Charge transfer with five strictly correlated electrons on 9 sites of a triangular lattice

A finite lattice model has five electrons, at most one per site. Along two unit vectors at 60°, the sites are A (3,0), B (2,1), C (3,1), D (0,2), E (1,2), F (2,2), G (3,2), H (0,3), J (2,3):

      A
     B C
  D E F G
   H   J

The Coulomb pair energy 120/r is rounded to w = 120, 69, 60, 45, 40 at squared distances r² = 1, 3, 4, 7, 9. For 0 ≤ x ≤ 0.9 the mean occupations are ρ = A 0.3, B 0.9, C 0.7, D 0.1 + x, E 0.9, F 1 − x, G 0.4, H 0.3, J 0.4. A plan is a mixture of configurations (lists of occupied sites) with these means, and V(x) is the least mean repulsion of any plan.

The pair energies are
    B   C  D   E   F   G   H   J
A 120 120 45  60  69  60  40  45
B     120 69 120 120  69  60  60
C         45  69 120 120  45  69
D            120  60  40 120  45
E                120  60 120  69
F                    120  69 120
G                         45 120
H                             60

Lower bounds. For a potential u on the sites, let c be the least of repulsion minus summed u over the 126 configurations. Averaging over a plan gives V(x) ≥ c + Σ u_i ρ_i(x), a line of slope u_D − u_F. Each u below is optimal at the stated x, and a configuration that attains c is in brackets.
1. At x = 0, u = (33, 164, 153, 0, 159, 219, 84, 9, 33) has c = 918 − 659 = 259 (ABEFG) and Σuρ = 676.2 − 219x, so V ≥ 935.2 − 219x.
2. At x = 0.9, u = (51, 155, 120, 111, 206, 146, 46, 102, 0) has c = 763 − 569 = 194 (ABDEG) and Σuρ = 630.3 − 35x, so V ≥ 824.3 − 35x.
3. Lines 1 and 2 cross at x ≈ 0.60, where u = (42, 177, 116, 24, 159, 177, 42, 24, 0) has c = 772 − 462 = 310 (ABDFG) and Σuρ = 599.6 − 153x, so V ≥ 909.6 − 153x.
4. Lines 1 and 3 cross at x ≈ 0.39, where u = (33, 164, 138, 0, 159, 201, 66, 6, 30) has c = 918 − 623 = 295 (ABEFG) and Σuρ = 638.4 − 201x, so V ≥ 933.4 − 201x.
5. Lines 2 and 3 cross at x ≈ 0.72, where u = (51, 186, 120, 111, 237, 177, 46, 102, 0) has c = 763 − 631 = 132 (ABDEG) and Σuρ = 717.1 − 66x, so V ≥ 849.1 − 66x.
6. Lines 3 and 4 cross at x ≈ 0.50, where u = (29, 164, 127, 0, 146, 188, 53, 0, 11) has c = 772 − 434 = 338 (ABDFG) and Σuρ = 590.2 − 188x, so V ≥ 928.2 − 188x.
7. Lines 3 and 5 cross at x ≈ 0.70, where u = (46, 181, 120, 32, 163, 177, 46, 28, 0) has c = 772 − 482 = 290 (ABDFG) and Σuρ = 614.4 − 145x, so V ≥ 904.4 − 145x.
8. Lines 3 and 6 cross at x ≈ 0.53, where u = (42, 177, 116, 13, 159, 177, 42, 13, 0) has c = 772 − 451 = 321 (ABDFG) and Σuρ = 595.2 − 164x, so V ≥ 916.2 − 164x.

Upper bounds. At both ends, and wherever the highest line changes, a plan attains it:
x = 0: 0.35 BCEFJ + 0.25 ABEFG + 0.2 BCEFH + 0.05 AEFGH + 0.05 BCDFJ + 0.05 BCFGH + 0.05 CDEFG costs 0.35·987 + 0.25·918 + 0.2·963 + 0.05·763 + 0.05·828 + 0.05·888 + 0.05·874 = 935.2.
Lines 1 and 4, x = 1.8/18 = 0.1: 0.3 BCEFJ + 0.2 ABEFG + 0.2 BCEFH + 0.1 ADEFG + 0.1 BCDFJ + 0.1 BCEGH costs 0.3·987 + 0.2·918 + 0.2·963 + 0.1·754 + 0.1·828 + 0.1·828 = 913.3.
Lines 4 and 6, x = 5.2/13 = 0.4: 0.3 BCDEJ + 0.2 ABEFG + 0.2 BCEFH + 0.1 ADEFG + 0.1 BCDFJ + 0.1 BCEGH costs 0.3·786 + 0.2·918 + 0.2·963 + 0.1·754 + 0.1·828 + 0.1·828 = 853.
Lines 6 and 8, x = 12/24 = 0.5: 0.4 BCDEJ + 0.1 ABEFG + 0.1 ABFGH + 0.1 ADEFG + 0.1 BCDEF + 0.1 BCEFH + 0.1 BCEGH costs 0.4·786 + 0.1·918 + 0.1·772 + 0.1·754 + 0.1·963 + 0.1·963 + 0.1·828 = 834.2.
Lines 8 and 3, x = 6.6/11 = 0.6: 0.4 BCDEJ + 0.2 BCDEF + 0.1 ABEGH + 0.1 ABFGH + 0.1 ADEFG + 0.1 BCEGH costs 0.4·786 + 0.2·963 + 0.1·754 + 0.1·772 + 0.1·754 + 0.1·828 = 817.8.
Lines 3 and 7, x = 5.2/8 = 0.65: 0.4 BCDEJ + 0.15 ABEGH + 0.15 BCDEF + 0.1 ADEFG + 0.1 BCEGH + 0.05 ABDFG + 0.05 BCDFH costs 0.4·786 + 0.15·754 + 0.15·963 + 0.1·754 + 0.1·828 + 0.05·772 + 0.05·828 = 810.15.
Lines 7 and 5, x = 55.3/79 = 0.7: 0.4 BCDEJ + 0.2 ABEGH + 0.1 ADEFG + 0.1 BCDEF + 0.1 BCDEG + 0.1 BCDFH costs 0.4·786 + 0.2·754 + 0.1·754 + 0.1·963 + 0.1·832 + 0.1·828 = 802.9.
Lines 5 and 2, x = 24.8/31 = 0.8: 0.4 BCDEJ + 0.1 ABDEG + 0.1 ABEGH + 0.1 ADEFG + 0.1 BCDEG + 0.1 BCDEH + 0.1 BCDFH costs 0.4·786 + 0.1·763 + 0.1·754 + 0.1·754 + 0.1·832 + 0.1·888 + 0.1·828 = 796.3.
x = 0.9: 0.4 BCDEJ + 0.2 ABDEG + 0.1 ADEGH + 0.1 BCDEG + 0.1 BCDEH + 0.1 BCDFH costs 0.4·786 + 0.2·763 + 0.1·710 + 0.1·832 + 0.1·888 + 0.1·828 = 792.8.
Mixing neighbouring plans attains it in between, so V is exact throughout. Its greatest sag below its end-to-end chord is 22.47, and relative to that the largest gap was 63% with 2 lines, 23% with 3, 11% with 4, 5.5% with 5 and 3.4% with 6 or 7.

At a kink two potentials are optimal, so their difference stops a combination of counts n from fluctuating:
x | slope | in every optimal plan
0.1 | −219 → −201 | 6n(FG) + 5n(C) + n(HJ) = 12, and also n(CFG) = 2
0.4 | −201 → −188 | 13n(BD) + 9n(A) + 7n(H) + 2n(C) − 6n(J) = 22, and also n(ABDH) = 2
0.5 | −188 → −164 | n(CFGJ) = 2
0.6 | −164 → −153 | n(DH) = 1
0.65 | −153 → −145 | n(D) − n(FJ) = 0
0.7 | −145 → −66 | 79n(D) + 74n(EH) + 5n(AB) = 158, and also n(ABD) = 2
0.8 | −66 → −35 | n(BEF) = 2
For any bias b between −145 and −66, V(x) − bx is least at x = 0.7.